N-representability conditions beyond T1 and T2: 6 electrons in 6 orbitals of S₃ as a straight chain with spacing 1.95 Å

S₃, as a straight chain with spacing 1.95 Å. We keep 6 electrons in 6 atom-centred combinations of RHF/cc-pVDZ orbitals, and freeze the other 42. They are 1 = sp(S1), 2 = pz(S2), 3 = sp(S3), 4 = py(S1), 5 = py(S2), 6 = py(S3).

H = Σ h_pq E_pq + ½ Σ (pq|rs)(E_pq E_rs − δ_qr E_ps), where E_pq = a_p†a_q + b_p†b_q, and a and b annihilate up and down electrons. Our bounds are for this finite model, defined by these rounded integrals, with h_pq = h_qp, (pq|rs) = (qp|rs) = (rs|pq) and all others zero. Repulsion integrals under 2 were replaced by their mean field. All energies are in millihartree.
h11 = −1768, h22 = −2173, h33 = −1768, h44 = −1694, h55 = −2050, h66 = −1694, h12 = 311, h13 = 44, h23 = −311, h45 = −72, h46 = 21, h56 = −72
(11|11) = 504, (11|22) = 331, (11|33) = 179, (11|44) = 436, (11|55) = 290, (11|66) = 156, (22|22) = 567, (22|33) = 331, (22|44) = 270, (22|55) = 468, (22|66) = 270, (33|33) = 504, (33|44) = 156, (33|55) = 290, (33|66) = 436, (44|44) = 473, (44|55) = 250, (44|66) = 139, (55|55) = 489, (55|66) = 250, (66|66) = 473
(12|12) = 9, (13|13) = 7, (14|14) = 34, (15|15) = 10, (23|23) = 9, (24|24) = 4, (25|25) = 30, (26|26) = 4, (35|35) = 10, (36|36) = 34, (45|45) = 5, (56|56) = 5
(11|13) = −14, (11|23) = 14, (11|45) = 8, (11|46) = 2, (11|56) = −9, (22|12) = −10, (22|13) = 6, (22|23) = 10, (22|46) = −7, (33|12) = −14, (33|13) = −14, (33|45) = −9, (33|46) = 2, (33|56) = 8, (44|12) = 4, (44|13) = −10, (44|23) = 10, (44|45) = 6, (44|46) = 4, (44|56) = −7, (55|12) = −5, (55|13) = 12, (55|23) = 5, (55|45) = −2, (55|46) = −7, (55|56) = −2, (66|12) = −10, (66|13) = −10, (66|23) = −4, (66|45) = −7, (66|46) = 4, (66|56) = 6
(12|13) = 3, (12|23) = 2, (12|56) = −2, (13|23) = −3, (14|24) = −3, (14|25) = −5, (14|26) = 2, (14|34) = −4, (14|35) = −3, (15|24) = 3, (15|26) = −4, (15|35) = 9, (15|36) = −3, (16|25) = −2, (16|36) = −4, (23|45) = 2, (24|26) = −3, (24|35) = 4, (24|36) = −2, (25|34) = 2, (25|36) = 5, (26|35) = −3, (26|36) = 3, (45|56) = −3

We want a narrow window on the energy E of the lowest singlet. What should we reach for if even the three-index conditions T1 and T2 aren't enough? The variational 2-RDM (two-electron reduced density matrix) lower bound, or bootstrap, is a semidefinite program. Its unknowns are the one- and two-body moments (expectation values), and it minimizes ⟨H⟩ under conditions that the true state meets. The moments that it finds, the minimizer, need not be those of any state. They can be taken real, and averaged over spin rotations and the changes of orbitals' signs that leave H unchanged. We start with the sum rules ⟨N⟩ = 6, ⟨E_pq N⟩ = 6⟨E_pq⟩ and ⟨S²⟩ = 0, and with ⟨O†O⟩ ≥ 0 for every O that removes two electrons (the P condition), adds two (Q) or moves one (G). Once we have added the three-index conditions, we set a target for the gap. At each step we try several further conditions, and keep the cheapest that meets the target, or else the cheapest that gains at least half as much as the best.

For orbital 1, say, α1 = a1†a1, β1 = b1†b1, n1 = E11, q1 = n1 − 1, S1 is its spin, and s1 projects on single occupation. A configuration lists the number of electrons in each orbital. The upper bound comes from a trial state, here the lowest singlet eigenvector, at −7856.810. Its main configurations, with their weights rounded down, are 011211 10.0%, 110112 10.0%, 020211 8.2%, 020112 8.2%, 110121 7.0%, 011121 7.0%. Numbers are computed in floating point unless they are called proved. Proved bounds are rounded outwards. Unproved energies and gains can be off by 1 in their last digit, as we round them so that they add up. Working uses the printed numbers, an expectation value given without working uses the unrounded moments, and a 0 may be a small number rounded.

P, Q and G give −7868.441, which leaves a gap of 11.631. We show a few of the moments, rounded, in units of 10⁻⁴. We mostly pick ones that differ a lot from the trial state's, or that a test below depends on.
moment | meaning | trial state | minimizer
s2 | pz(S2) singly occupied | 5298 | 5602
s4 | py(S1) singly occupied | 5448 | 5748
S1·S2 | spin correlation of sp(S1) and pz(S2) | −1981 | −2114
S2·S3 | spin correlation of pz(S2) and sp(S3) | −1981 | −2114
S2·S5 | spin correlation of pz(S2) and py(S2) | 115 | 267
E41² | a pair from sp(S1) to py(S1) | −463 | −699
E63² | a pair from sp(S3) to py(S3) | −463 | −699
Against the trial state, the minimizer changes the terms of H that move no electrons by −18.74. Among the others, it saves most on moving a pair from sp(S1) to py(S1) (−0.80), then a pair from sp(S3) to py(S3) (−0.80), then an electron from sp(S1) to sp(S3) (−0.79).

Erdahl's T1 condition is ⟨O†O + OO†⟩ ≥ 0 for any sum O of products of three annihilators. The three-body terms cancel. T2 is like T1, but for products of a creator followed by two annihilators. The negative eigenvalues of the whole T1 matrix, over spin orbitals, add up to −3832 in those units, with most weight on products of the orbitals 456 (7%), 123 (7%), 144 (4%) and 366 (4%). Those of T2 add up to −16516, led by 4†56 (3%), 6†45 (3%), 5†45 (2%) and 5†56 (2%).

To find the numbered tests, we scan thousands of simple inequalities at the minimizer, and pick a few that it breaks, favouring short ones with a large estimated gain.

(1) X = α1 + α2 + α3 − 1 takes integer values, so X(X − 1) ≥ 0.
⟨½X(X − 1)⟩ = ⟨1 − α1 − α2 − α3 + α1α2 + α1α3 + α2α3⟩ = 10000 − 2397 − 5446 − 2397 + 48 + 109 + 48 = −35, which is impossible. The trial state gives 6.4.

T2′ extends T2 by letting each of its two squares add its own single annihilators, on any of the same orbitals, to O.
Adding all of T1, which costs 2695, leaves 3.491. Adding all of T2′ as well, which costs 30201, leaves 0.304.

Step 1. Together they give −7857.114, which leaves a gap of 0.304. We set a target of 0.02.
moment | meaning | trial state | minimizer
q2q5 | excess electrons in pz(S2) times excess electrons in py(S2) | −504 | −518
S1·S6 | spin correlation of sp(S1) and py(S3) | −79 | −81
S3·S4 | spin correlation of sp(S3) and py(S1) | −79 | −81
E41² | a pair from sp(S1) to py(S1) | −463 | −477
E63² | a pair from sp(S3) to py(S3) | −463 | −477
Against the trial state, the minimizer changes the terms of H that move no electrons by −0.88. Among the others, it saves most on moving a pair from sp(S1) to py(S1) (−0.05), then a pair from sp(S3) to py(S3) (−0.05), then two electrons from sp(S1) and sp(S3) to py(S2) (−0.03).

We can ask that a few orbitals have a positive reduced density matrix, with only the electron numbers and spins that the other orbitals can complete. Its higher moments are new unknowns, shared with any other condition on those orbitals. Three-positivity is ⟨O†O⟩ ≥ 0 for every O with terms of degree one and three, with the three-body moments as new unknowns.
A condition's cost is its number of Lagrange multipliers: one for an equation or inequality, and r(r + 1)/2 for each spin block with r rows, which makes 2034 for P, Q and G. Its least eigenvalue is that of its matrix at the current minimizer, in the moments' units, with a row for each distinct product of operators. Its gain is the rise in the bound when we add it and solve again. A density matrix has a row for each allowed state. Higher moments are chosen to make the least eigenvalue as large as possible, even where kept conditions share them.
To search for good orbitals for a type and size of condition, we find its least eigenvalue on up to 20 sets, and try those where it is lowest.
condition | cost | least eigenvalue | gain
density matrix of {1,2,3} | 105 | 0.01 | 0.000
density matrix of {1,2,4,5} | 860 | −0.06 | 0.032
density matrix of {1,2,4,6} | 860 | −0.02 | 0.008
density matrix of {2,3,5,6} | 860 | −0.06 | 0.032
density matrices of all triples | 2100 | 0.01 | 0.000
three-positivity on {2,3,5,6} | 5732 | −0.62 | 0.009
three-positivity on {1,2,4,5,6} | 21330 | −1.7 | 0.078
three-positivity on {2,3,4,5,6} | 21330 | −1.7 | 0.078
We keep three-positivity on {1,2,4,5,6}, and the gap falls to 0.226.

Step 2. The unit is now 10⁻⁵.
moment | meaning | trial state | minimizer
q2q5 | excess electrons in pz(S2) times excess electrons in py(S2) | −5036 | −5121
S2·S4 | spin correlation of pz(S2) and py(S1) | −637 | −654
S2·S5 | spin correlation of pz(S2) and py(S2) | 1154 | 1175
E41² | a pair from sp(S1) to py(S1) | −4634 | −4768
E63² | a pair from sp(S3) to py(S3) | −4634 | −4732

The Brillouin conditions are ⟨[H, E_pq]⟩ = 0, which holds in any eigenstate.
condition | cost | least eigenvalue | gain
Brillouin conditions | 15 | – | 0.000
density matrix of {1,2,3} | 105 | 0.12 | 0.000
density matrix of {1,2,3,6} | 860 | −0.26 | 0.043
density matrix of {2,3,4,6} | 860 | −0.37 | 0.040
density matrix of {2,3,5,6} | 860 | −0.80 | 0.064
three-positivity on {2,3,5,6} | 5732 | −12 | 0.029
three-positivity on {1,2,3,5,6} | 21330 | −21 | 0.143
three-positivity on {2,3,4,5,6} | 21330 | −20 | 0.074
The last addition has raised the gain of the density matrix of {2,3,5,6} from 0.032 to 0.064. We keep three-positivity on {1,2,3,5,6}, and the gap falls to 0.083.

Step 3.
moment | meaning | trial state | minimizer
S2·S6 | spin correlation of pz(S2) and py(S3) | −637 | −646
S3·S4 | spin correlation of sp(S3) and py(S1) | −791 | −801
S3·S6 | spin correlation of sp(S3) and py(S3) | 1298 | 1311
E41² | a pair from sp(S1) to py(S1) | −4634 | −4721
E63² | a pair from sp(S3) to py(S3) | −4634 | −4701

condition | cost | least eigenvalue | gain
density matrix of {1,2,3} | 105 | 0.42 | 0.000
density matrix of {1,2,3,4} | 860 | 0.02 | 0.011
density matrix of {1,2,4,5} | 860 | −0.02 | 0.013
density matrix of {2,3,5,6} | 860 | −0.01 | 0.010
three-positivity on {1,2,3,4} | 5732 | 2.0 | 0.001
three-positivity on {1,2,3,4,5} | 21330 | −2.7 | 0.027
three-positivity on {1,2,3,4,6} | 21330 | −1.1 | 0.018
three-positivity on {2,3,4,5,6} | 21330 | −0.61 | 0.010
We keep three-positivity on {1,2,3,4,5}, and the gap falls to 0.056.

Step 4.
moment | meaning | trial state | minimizer
S1·S4 | spin correlation of sp(S1) and py(S1) | 1298 | 1306
S1·S6 | spin correlation of sp(S1) and py(S3) | −791 | −798
S3·S4 | spin correlation of sp(S3) and py(S1) | −791 | −798
E41² | a pair from sp(S1) to py(S1) | −4634 | −4689
E63² | a pair from sp(S3) to py(S3) | −4634 | −4708
Against the trial state, the minimizer changes the terms of H that move no electrons by −0.118. Among the others, it saves most on moving a pair from sp(S3) to py(S3) (−0.025), then a pair from sp(S1) to py(S1) (−0.019), then two electrons from sp(S1) and sp(S3) to py(S2) (−0.011).

condition | cost | least eigenvalue | gain
density matrix of {1,2,3} | 105 | 0.37 | 0.000
density matrix of {1,2,3,6} | 860 | 0.05 | 0.008
density matrix of {1,2,4,5} | 860 | 0.02 | 0.006
density matrix of {2,3,5,6} | 860 | 0.01 | 0.006
three-positivity on {1,2,3,6} | 5732 | 2.0 | 0.000
three-positivity on {1,2,3,4,6} | 21330 | −0.02 | 0.006
three-positivity on {2,3,4,5,6} | 21330 | −0.32 | 0.008
We keep the density matrix of {1,2,3,6}, and the gap falls to 0.048.

We stop here, at our limit of four steps.

These four additions cost 64850, and fall short of the target. Leaving out each addition in turn would lose 0.033, 0.067, 0.025 and 0.008. With our additions but without T2′, the gap would be 0.060.

For the conditions that we kept, the Lagrange multipliers write H as a constant plus terms with nonnegative expectation values (a sum-of-squares certificate, too long to print). Rounding them and the trial state, checking in exact arithmetic and rounding the result outwards proves −7856.858 ≤ E ≤ −7856.809.
Evaluating the certificate in the trial state shows where the remaining gap is, rounded so as to add up: 0.007 in all of T2′, 0.014 in three-positivity on {1,2,4,5,6}, 0.014 in three-positivity on {1,2,3,5,6}, 0.012 in three-positivity on {1,2,3,4,5} and 0.001 in the density matrix of {1,2,3,6}. The other conditions have under 0.001 each.